Ten quantum particles joined as a tree with six leaves: bounds from springs

Ten distinguishable particles of mass 1 move in the three-dimensional continuum at zero total momentum. They are bonded along 1–2, 1–3, 2–7, 3–4, 3–5, 3–6, 7–8, 7–9, 7–10, and H = Σpᵢ²/2mᵢ + Σ_bonds v(r), with ħ = 1. Bound the ground-state energy E for v = −1/r and v = r⁶.

Bounds are rounded outwards (lower ones down, upper ones up), and the constants in their formulas in the safe direction. Percentages come from the printed numbers.

If the kinetic energy is at least Σap², with each p conjugate to its bond, then E is at least the sum of the lowest levels e(a) of ap² + v. The naive split divides each particle's 1/2m equally among its bonds. Any springs kr²/2 on the bonds give a split that wastes nothing: if their ground state has ⟨r²⟩ = (3/2)D on a bond, then a = kD²/2 and p = Σₗ⟨rₗ·r⟩pₗ/⟨r²⟩ (optimized Hall–Post). In the tables D, a and e are rounded down in turn, and sums count each bond of a row. For k = 1 the normal modes' z = ω² solve (z − 1)⁵(z − 5)(z³ − 8z² + 15z − 2) = 0, and are 0.144, 1, 1, 1, 1, 1, 2.68, 5, 5.18, so Σω = ΣD ≈ 11.53.
bonds | naive a | D | a
1–2 | 1/4 + 1/4 = 1/2 | 1.26475 | 0.79979
1–3, 2–7 | 1/4 + 1/8 = 3/8 | 1.21526 | 0.73842
3–4, 3–5, 3–6, 7–8, 7–9, 7–10 | 1/8 + 1/2 = 5/8 | 1.30542 | 0.85206

For v = −1/r, scaling gives e(a) = −0.25/a. The best springs obey k ∝ 1/D^(3/2), solved by iteration (0.1 s) and rounded.
bond | naive e | e at k = 1 | tuned k | D | a | e
1–2 | −0.5000 | −0.31259 | 0.9 | 1.3253 | 0.7903 | −0.31634
1–3 (×2) | −0.6667 | −0.33857 | 1 | 1.2352 | 0.7628 | −0.32774
3–4 (×6) | −0.4000 | −0.29341 | 0.74 | 1.5106 | 0.8443 | −0.29611
Summing over bonds gives E ≥ −4.2334 (naive), −2.75019 (k = 1) and −2.74848 (tuned k). Parabolas α + 0.0247 kr²/2 that touch v lie above it, so envelope theory gives Σα + (3/2)Σω ≤ −3.6661 + 15.5561 × √0.0247, and E ≤ −1.2212. A Gaussian with variances sD has ⟨H⟩ ≤ 3.8891/s − 6.0238/√s, so E ≤ −2.3325 at s = 1.67. Write it as exp(−ρ²/4s). Any function of this hyperradius ρ sees at most −0.57617∇² − 30.421/ρ in 27 dimensions, the operator that reproduces those terms, so E ≤ −2.3760. On a tree, a product of two-body ground states has no cross terms, so E ≤ 9 e(1) ≤ −2.2500.
Thus −2.74848 ≤ E ≤ −2.3760. Relative to the best upper bound, the three splits fall short by 78%, 16% and 16%, and the envelope misses by 49%. Tuning the springs closes under 1% of the gap left at k = 1.

For v = r⁶, scaling gives e(a) ≥ 4.33859 a^(3/4). The best springs obey k ∝ D², solved by iteration (0.09 s) and rounded.
bond | naive e | e at k = 1 | tuned k | D | a | e
1–2 | 2.579 | 3.6692 | 0.97 | 1.28757 | 0.80405 | 3.6839
1–3 (×2) | 2.079 | 3.4560 | 0.93 | 1.25433 | 0.73160 | 3.4320
3–4 (×6) | 3.049 | 3.8477 | 1 | 1.30670 | 0.85373 | 3.8533
Summing over bonds gives E ≥ 25.031 (naive), 33.6674 (k = 1) and 33.6677 (tuned k). Parabolas α + 4.8 kr²/2 that touch v lie below it, so envelope theory gives Σα + (3/2)Σω ≥ −12.521 + 17.133 × √4.8, and E ≥ 25.015. A Gaussian with variances sD has ⟨H⟩ ≤ 4.2834/s + 2044.3 s³, so E ≤ 35.132 at s = 0.163. Functions of its hyperradius see at most −0.63458∇² + 0.084222 ρ⁶ in 27 dimensions, so E ≤ 34.834. On a tree, a product of two-body ground states has no cross terms, so E ≤ 9 e(1) ≤ 39.048, as e(1) ≤ 4.3386.
Thus 33.6677 ≤ E ≤ 34.834. Relative to the best upper bound, the three splits fall short by 28%, 3.3% and 3.3%, and the envelope misses by 28%. Tuning the springs closes under 1% of the gap left at k = 1.